Ising network of six spins with a staggered mode

With Pauli matrices X, Y, Z, and no cut-off on the quanta, whose energy is the unit,
H = h + a†a + gV(a + a†), g = 0.4,
h = 0.5(X₁ + X₂ + X₃ + X₄ + X₅ + X₆) − 0.5(Z₁Z₂ + Z₁Z₃ + Z₁Z₆ + Z₂Z₃ + Z₂Z₄ + Z₂Z₆ + Z₃Z₄ + Z₃Z₅ + Z₄Z₅ + Z₅Z₆),
V = Z₁ − Z₂ − Z₃ + Z₄ + Z₅ − Z₆.
Enclose the lowest energy E.

Bounds are rounded outwards (lower ones down, upper ones up). Gaps come from the printed numbers.

h has the lowest level −5.4681. With |A|² = A†A, dropping |a + gV|² leaves h − 0.16V² ≥ −5.628, where
V² = 6 − 2(Z₁Z₂ + Z₁Z₃ − Z₁Z₄ − Z₁Z₅ + Z₁Z₆ − Z₂Z₃ + Z₂Z₄ + Z₂Z₅ − Z₂Z₆ + Z₃Z₄ + Z₃Z₅ − Z₃Z₆ − Z₄Z₅ + Z₄Z₆ + Z₅Z₆).
The bound ignores the commutators
C = [h, V] = −i(Y₁ − Y₂ − Y₃ + Y₄ + Y₅ − Y₆),
D = [V, C] = −2(X₁ + X₂ + X₃ + X₄ + X₅ + X₆),
C†C = 6 − 2(Y₁Y₂ + Y₁Y₃ − Y₁Y₄ − Y₁Y₅ + Y₁Y₆ − Y₂Y₃ + Y₂Y₄ + Y₂Y₅ − Y₂Y₆ + Y₃Y₄ + Y₃Y₅ − Y₃Y₆ − Y₄Y₅ + Y₄Y₆ + Y₅Y₆).

Eigenstates have ⟨[H, Va]⟩ = ⟨(C − V)a − gV²⟩ = 0. Adding cg times this and its adjoint turns the square into |a + g(1 − c)V − gcC|², and leaves h − g²[(1 + c²)V² − c(1 − c)D + c²C†C]. Its lowest level, a lower bound on E for any c, is at least −5.562 at c = 0.1, −5.545 at 0.15, −5.538 at 0.2, −5.541 at 0.25 and −5.554 at 0.3 (near the best of eleven values tried, 20 ms in all). For c = 0.2 the operator is
h − 0.1664V² + 0.0256D − 0.0064C†C = −1.0368 + 0.4488(X₁ + X₂ + X₃ + X₄ + X₅ + X₆) + 0.0128(Y₁Y₂ + Y₁Y₃ − Y₁Y₄ − Y₁Y₅ + Y₁Y₆ − Y₂Y₃ + Y₂Y₄ + Y₂Y₅ − Y₂Y₆ + Y₃Y₄ + Y₃Y₅ − Y₃Y₆ − Y₄Y₅ + Y₄Y₆ + Y₅Y₆) − 0.1672(Z₁Z₂ + Z₁Z₃ + Z₁Z₆ + Z₂Z₄ + Z₃Z₄ + Z₃Z₅ + Z₅Z₆) − 0.3328(Z₁Z₄ + Z₁Z₅ − Z₂Z₅ + Z₃Z₆ − Z₄Z₆) − 0.8328(Z₂Z₃ + Z₂Z₆ + Z₄Z₅).

The adiabatic bound works with the coordinate q = (a + a†)/2 instead. The zero-point energy of an oscillator of frequency κ gives a†a ≥ (1 − κ²)q² − (1 − κ)/2, and what is left can be minimized at each q. The lowest level of h + 0.8qV is concave in q, so it lies above its chords, and its slope is at most 4.8 in size. At q = 0, ±0.4, …, ±2.8 it is at least −5.469, −5.5, −5.602, −5.972, −7.063, −8.519, −10.178, −11.949. With κ = 0.4 the worst piece is −5.469 − 0.0775q + 0.84q² − 0.3, at q ≈ 0.046, so E ≥ −5.771. A finer and wider grid gives −5.769 at κ = 0.4, and a coherent state at q = 0 gives E ≤ −5.468.

Ritz gives −5.4935 with 1 quantum, −5.4974 with 2, −5.49890 with 4 and −5.499194 with 8. From below, E ≥ x if every 64×64 pivot Fₙ = h + n − x − (n + 1)g²VFₙ₊₁⁻¹V is positive, where a completed square shows Fₙ ≥ n/2 for large n. With that and Ritz at 30 quanta, E is in [−5.4992066, −5.4992065] (0.1 s). Relative to the shift from h's level (≈ 0.0311) the gaps are 414% (square), 125% (commutator) and 868% (adiabatic).

uncertified means | h | V² | D | C†C
lowest level at c = 0 | −5.25 | 2.35 | 5.56 | 4.74
at c = 0.2 | −5.34 | 1.75 | 4.90 | 5.02
Ritz state, with ⟨a†a⟩ ≈ 0.019 | −5.42 | 0.87 | 4.18 | 6.23

As g varies, with the lower bounds on the left:
g | square | commutator (c) | adiabatic (κ) | E | coherent state
0.1 | −5.475 | −5.471 (0.2) | −5.484 (0.97) | [−5.470, −5.469] | −5.468
0.2 | −5.495 | −5.480 (0.2) | −5.529 (0.88) | [−5.475, −5.474] | −5.468
0.3 | −5.534 | −5.497 (0.2) | −5.619 (0.7) | [−5.484, −5.483] | −5.468
0.4 | −5.628 | −5.538 (0.2) | −5.769 (0.4) | [−5.500, −5.499] | −5.468
0.6 | −11.225 | −11.216 (0.02) | −11.670 (0) | [−11.175, −11.174] | −11.165
0.8 | −21.172 | −21.168 (0.01) | −21.648 (0) | [−21.149, −21.148] | −21.146